Smearing bounds for an electron gas in two bands

Point charges Z fill space on a rigid background of charge density −3/(4πr_s³), with Coulomb forces, in Hartree units. We bound the ground-state energy per particle, ε, at r_s = 0.5, 1.5, 15 and 100.

Species | Fixed share | Z | Principal masses | Statistics
A | 0.7 | 1 | 1, 1, 5 | Fermi, eight flavours
B | 0.3 | 1 | 3, 3, 6 | Fermi, two flavours

Bounds are rounded outwards (lower ones down, upper ones up) unless marked ≈, and each species' trial energy is rounded up. Gaps come from the printed numbers.

Following Lieb and Narnhofer, smear each charge over a radius R, with a share Q(y) of it within yR. By Newton's theorem that lowers the repulsion, and with the self-energies Z²α/R added the electrostatic energy is positive. Here α = (1 + ∫₀¹Q²/y² dy)/2. The background costs ZβR²/(2r_s³) more, with β = ∫₀¹y² dQ. The best R = r_s∛(Zα/β) bounds the potential energy by −cZ^(5/3)/r_s, where c = (3/2)∛(α²β).

(a) The density ∝ y²(1 + 4y²)(1 − y²) has Q = (63/58)y⁵ + (135/58)y⁷ − (70/29)y⁹, so Q²/y² = (3969/3364)y⁸ + (8505/1682)y¹⁰ + (585/3364)y¹² − (9450/841)y¹⁴ + (4900/841)y¹⁶. Then 2α = 1 + 441/3364 + 8505/18502 + 45/3364 − 630/841 + 4900/14297 = 188370/157267, and β = 45/58 + 105/58 − 630/319 = 195/319. So ∛(α/β) = 0.9932 and c ≤ 0.9045.

(b) The density ∝ (1 + 2y²)(1 − y²)/y² has Q = (15/14)y + (5/14)y³ − (3/7)y⁵, so Q²/y² = 225/196 + (75/98)y² − (155/196)y⁴ − (15/49)y⁶ + (9/49)y⁸. Then 2α = 1 + 225/196 + 25/98 − 31/196 − 15/343 + 1/49 = 762/343, and β = 5/14 + 3/14 − 15/49 = 13/49. So ∛(α/β) = 1.612 and c ≤ 1.0338.

(c) The density ∝ (1 + 3y²)/y has Q = (2/5)y² + (3/5)y⁴, so Q²/y² = (4/25)y² + (12/25)y⁴ + (9/25)y⁶. Then 2α = 1 + 4/75 + 12/125 + 9/175 = 3152/2625, and β = 1/5 + 2/5 = 3/5. So ∛(α/β) = 1.000 and c ≤ 0.9004.

The uniform ball has α = β = 3/5 and c = 9/10, the best of these. Ideal Fermi seas, with the masses' geometric mean, bound the kinetic energy by (0.7 × 0.20217 + 0.3 × 0.13101)/r_s² ≈ 0.18082/r_s². From above, fermions take the best of a Fermi sea, a polarized one and a polarized determinant of Gaussians on a bcc lattice. The species are either mixed but independent, or apart in neutral domains, and the table has each one's energy per particle.

r_s | 0.5 | 1.5 | 15 | 100
ε ≥, (a) | −1.086 | −0.5227 | −0.05950 | −0.009027
ε ≥, (b) | −1.345 | −0.6089 | −0.06812 | −0.010320
ε ≥, (c) | −1.078 | −0.5200 | −0.05923 | −0.008986
ε ≥, uniform balls | −1.077 | −0.5197 | −0.05920 | −0.008982
A mixed | 0.324 (sea) | −0.0718 (sea) | −0.03458 (crystal) | −0.006877 (crystal)
B mixed | −0.082 (sea) | −0.1645 (crystal) | −0.03251 (crystal) | −0.005564 (crystal)
ε ≤, mixed | 0.203 | −0.0996 | −0.03395 | −0.006483
A apart | 0.480 (sea) | −0.0681 (sea) | −0.03766 (crystal) | −0.007674 (crystal)
B apart | 0.263 (sea) | −0.1745 (polarized) | −0.04606 (crystal) | −0.008168 (crystal)
ε ≤, apart | 0.415 | −0.1000 | −0.04018 | −0.007822
best gap/(0.9/r_s) | 71% | 70% | 32% | 13%